The best order of 5 unequal parallel dipoles on a ring

5 classical particles move on a circle of radius 1: 3 of kind A (moment q = 1), 1 of kind B (moment q = 4) and 1 of kind C (moment q = 9). A pair at chord distance r adds qq′/r³. Find the order in the ground state, and enclose its energy E₀.

Bounds, including the cost of other orders, are rounded outwards (lower ones down, upper ones up), and the closest rival's energy down and its slack up. Percentages come from the printed bounds.

Clusters first. Each pair is best off diametrically opposite, which gives AA 3 × 0.125, AB 3 × 0.5, AC 3 × 1.125, BC 1 × 4.5. So E₀ ≥ 9.75. The sum of a triple's three such pair energies has the minimum (certified as below) AAA 0.577 (×1), AAB 1.616 (×3), AAC 3.181 (×3), ABC 8.111 (×3). Each pair lies in 3 triples, and dividing the total by 3 gives E₀ ≥ 13.10. The 5 clusters of 4, divided by 3, give 16.86.

In a fixed cyclic order a pair's angle θ stays between 0 and 2π, and with r = 2 sin(θ/2) its energy has a second derivative of at least (3/32)qq′. Under shifts δ with Σqδ = 0, the pairs' Taylor terms ½ × (3/32)qq′(δ − δ′)² add up to (3/4)Σqδ², as Σq = 16. So trial angles with net torques G (per radian) bound their whole order by E ≥ E_trial − Σ (1/3)G²/q. Take AABAC at 0, 50, 120, 190, 275 degrees. For each later particle, a row gives the distance, the pair energy and the torque on that particle, each calculated from the angles.
A₁ | 0.845, 1.656, 5.327 | 1.732, 0.77, 0.667 | 1.992, 0.126, −0.017 | 1.351, 3.648, −5.972
A₂ | 1.147, 2.65, 5.676 | 1.879, 0.151, 0.082 | 1.848, 1.427, −0.886
B₃ | 1.147, 2.65, 5.676 | 1.953, 4.836, 1.608
A₄ | 1.351, 3.648, 5.972
particle | G | slack
A₁ | −0.005 | 8.3×10⁻⁶
A₂ | 0.455 | 0.069
B₃ | −0.941 | 0.074
A₄ | −0.231 | 0.018
C₅ | 0.722 | 0.019
The rows' pair energies sum to 6.2 + 4.228 + 7.486 + 3.648. The minimum for AABAC is therefore in [21.38, 21.57].

trial for AABAC | lower | upper | gap/E₀
equal spacing | −27 | 25 | 241%
equilibrium rounded to 5° | 21.38 | 21.57 | 0.88%
equilibrium rounded to 1° | 21.494 | 21.545 | 0.24%
equilibrium rounded to 0.1° | 21.54215 | 21.54250 | 0.0016%
Measured from the final upper bound, the cluster bounds leave 55%, 39% and 22%.

The closest rival, AAABC, taken at 0, 48, 96, 164, 277, has the torques −0.222, 0.252, 0.326, −0.469, 0.113, so it can't go below its energy less its slack, 22.459 − 0.092 = 22.367. Certifying all 2 orders (up to rotation and reflection) at their equilibria, in interval arithmetic, took under 0.01 s.
rank | order | spacings, each to the nearest degree | E, at least
1 | AABAC | 50, 68, 71, 87, 85 | 21.54248
2 | AAABC | 48, 48, 67, 113, 83 | 22.455
The first equilibrium's energy is at most 21.54249. So 21.54248 ≤ E₀ ≤ 21.54249, and the ground state is AABAC. Any inequivalent order costs at least 0.91 more, about 4.2% of E₀.